The equation of state of the attractive Hubbard model on the frustrated diamond chain

Spin-½ electrons move on an infinite one-dimensional lattice with sites A, B and C in each cell. Each cell's bonds, with the far end's cell offset in brackets, are of two types:
  α (sides): A–B, A–C, B–A(1), C–A(1), with t = 1
  β (short diagonals): B–C, with t = −0.5
Coordination numbers are 4 for A, and 3 for B and C.

  H = −Σ_bonds t T_ij + Σ_sites U d_i,

with T_ij = Σ_σ (c†_iσ c_jσ + h.c.), n_i = n_i↑ + n_i↓ and d_i = n_i↑ n_i↓. Here U = −2. Let e(n) be the ground-state energy per site at n electrons per site. What do bounds on it prove about the chemical potential, the charge gap at n = 1 and phase separation?

Bounds are rounded outwards (lower ones down, upper ones up), the lines' intercepts down and trial values Φ up; a tiny safety margin can shift even round values. Percentages come from the printed numbers.

Lower bounds come from Anderson's argument. In a symmetry-averaged state equivalent terms have equal means, so one cell of H − μ Σ n_i has the same mean as any cluster operator h with the same total coefficient for each type of term. That mean is at least the lowest level of h over all particle numbers. The equivalent sites are B ~ C. The coefficients are optimized on the sites A0 B0 C0 A1, and then on A0 B0 C0 A1 B1 C1 A2 B2, there with T_ij and S_i·S_j allowed on further pairs (S_i the spin at i), in 22 s a point. Sites are named by position, so B1 is site B of cell 1. Upper bounds are from matrix-product states of bond dimension up to 56. The gap between the two is given relative to the energy that the upper bound gains over uncorrelated sites, filled at random so as to minimize just the on-site terms.

At n = 1, with sites numbered from 1 as listed, the coefficients on four sites, at μ = −1.42, round to
  h = −4(T_12 + T_13 + T_24 + T_34)/4 + 0.5 T_23 − 2(d_1 + d_4)/2 − 4(d_2 + d_3)/2 + 1.42(n_1 + n_4)/2 + 2.84(n_2 + n_3)/2.
With 0, 1, 2, … electrons the lowest levels are about 0.00, −0.77, −1.990, −1.58, −1.997, −1.55, −1.61, 0.70, 2.52. The proved minimum gives e ≥ [−1.9973 − 1.42 × 3]/3 ≥ −2.086.

The table's other lower bounds, including all those on 8 sites, come from separate certificates that are not shown. Unless stated otherwise, what follows uses the better lower bound in each row. Each certificate holds at every density, as a line of slope μ below e(n).
n | lower bound, 4 sites | lower bound, 8 sites | upper bound | uncorrelated sites | gap | the better bound's line
1/6 | −0.488 | −0.468 | −0.449 | −0.167 | 6.7% | −0.001 − 2.802n
1/3 | −0.975 | −0.894 | −0.862 | −0.333 | 6.0% | −0.128 − 2.298n
2/3 | −1.611 | −1.481 | −1.430 | −0.667 | 6.7% | −0.541 − 1.41n
1 | −2.086 | −1.944 | −1.890 | −1.000 | 6.1% | −0.568 − 1.376n
4/3 | −2.490 | −2.381 | −2.326 | −1.333 | 5.5% | −1.139 − 0.932n
5/3 | −2.464 | −2.381 | −2.346 | −1.667 | 5.2% | −3.578 + 0.718n
11/6 | −2.232 | −2.212 | −2.194 | −1.833 | 5.0% | −4.539 + 1.269n
Exactly, e(0) = 0 and e(2) = −2.

Since e is convex, its slopes on either side of n lie between those of any chords to a lower and a higher density. The best chords give:
  n = 1/6: μ ≥ (−0.468 − 0)/(1/6) ≥ −2.81 and μ ≤ (−0.862 + 0.468)/(1/6) ≤ −2.36
  n = 1/3: μ ≥ (−0.894 + 0.449)/(1/6) ≥ −2.67 and μ ≤ (−1.430 + 0.894)/(1/3) ≤ −1.60
  n = 2/3: μ ≥ (−1.481 + 0.862)/(1/3) ≥ −1.86 and μ ≤ (−2.326 + 1.481)/(2/3) ≤ −1.26
  n = 1: μ ≥ (−1.944 + 1.430)/(1/3) ≥ −1.55 and μ ≤ (−2.326 + 1.944)/(1/3) ≤ −1.14
  n = 4/3: μ ≥ (−2.381 + 1.430)/(2/3) ≥ −1.43 and μ ≤ (−2.346 + 2.381)/(1/3) ≤ 0.11
  n = 5/3: μ ≥ (−2.381 + 2.326)/(1/3) ≥ −0.17 and μ ≤ (−2.194 + 2.381)/(1/6) ≤ 1.13
  n = 11/6: μ ≥ (−2.212 + 2.346)/(1/6) ≥ 0.80 and μ ≤ (−2 + 2.212)/(1/6) ≤ 1.28
The charge gap at n = 1, the jump of the slope, is at most −1.14 + 1.55 = 0.41. Chords cannot show that it is positive.

If two densities coexist, e is linear between them. That rules out these pairs, and any that enclose them:
  0 and 1/3: mixed with weights 1/2 and 1/2, they have energy at least −0.447, but e(1/6) ≤ −0.449;
  1/6 and 2/3: mixed with weights 2/3 and 1/3, they have energy at least −0.806, but e(1/3) ≤ −0.862;
  1/3 and 1: mixed with weights 1/2 and 1/2, they have energy at least −1.419, but e(2/3) ≤ −1.430;
  1 and 5/3: mixed with weights 1/2 and 1/2, they have energy at least −2.163, but e(4/3) ≤ −2.326;
  4/3 and 11/6: mixed with weights 1/3 and 2/3, they have energy at least −2.269, but e(5/3) ≤ −2.346;
  5/3 and 2: mixed with weights 1/2 and 1/2, they have energy at least −2.191, but e(11/6) ≤ −2.194.

At a given μ the density minimizes e − μn. A line a + sn and a trial value Φ of e − μn then require a + (s − μ)n ≤ Φ.
  At μ = −2 the state with n = 1/3 reaches −0.195, so n ≥ (−0.195 + 0.001)/(−2.802 + 2) ≥ 0.24 and n ≤ (−0.195 + 0.541)/(−1.41 + 2) ≤ 0.59.
  At μ = −1 the state with n = 4/3 reaches −0.992, so n ≥ (−0.992 + 0.568)/(−1.376 + 1) ≥ 1.12 and n ≤ (−0.992 + 3.578)/(0.718 + 1) ≤ 1.51.
  At μ = −0.5 the state with n = 4/3 reaches −1.659, so n ≥ (−1.659 + 0.568)/(−1.376 + 0.5) ≥ 1.24 and n ≤ (−1.659 + 3.578)/(0.718 + 0.5) ≤ 1.58.
  At μ = 0.5 the state with n = 5/3 reaches −3.179, so n ≥ (−3.179 + 1.139)/(−0.932 − 0.5) ≥ 1.42 and n ≤ (−3.179 + 4.539)/(1.269 − 0.5) ≤ 1.77.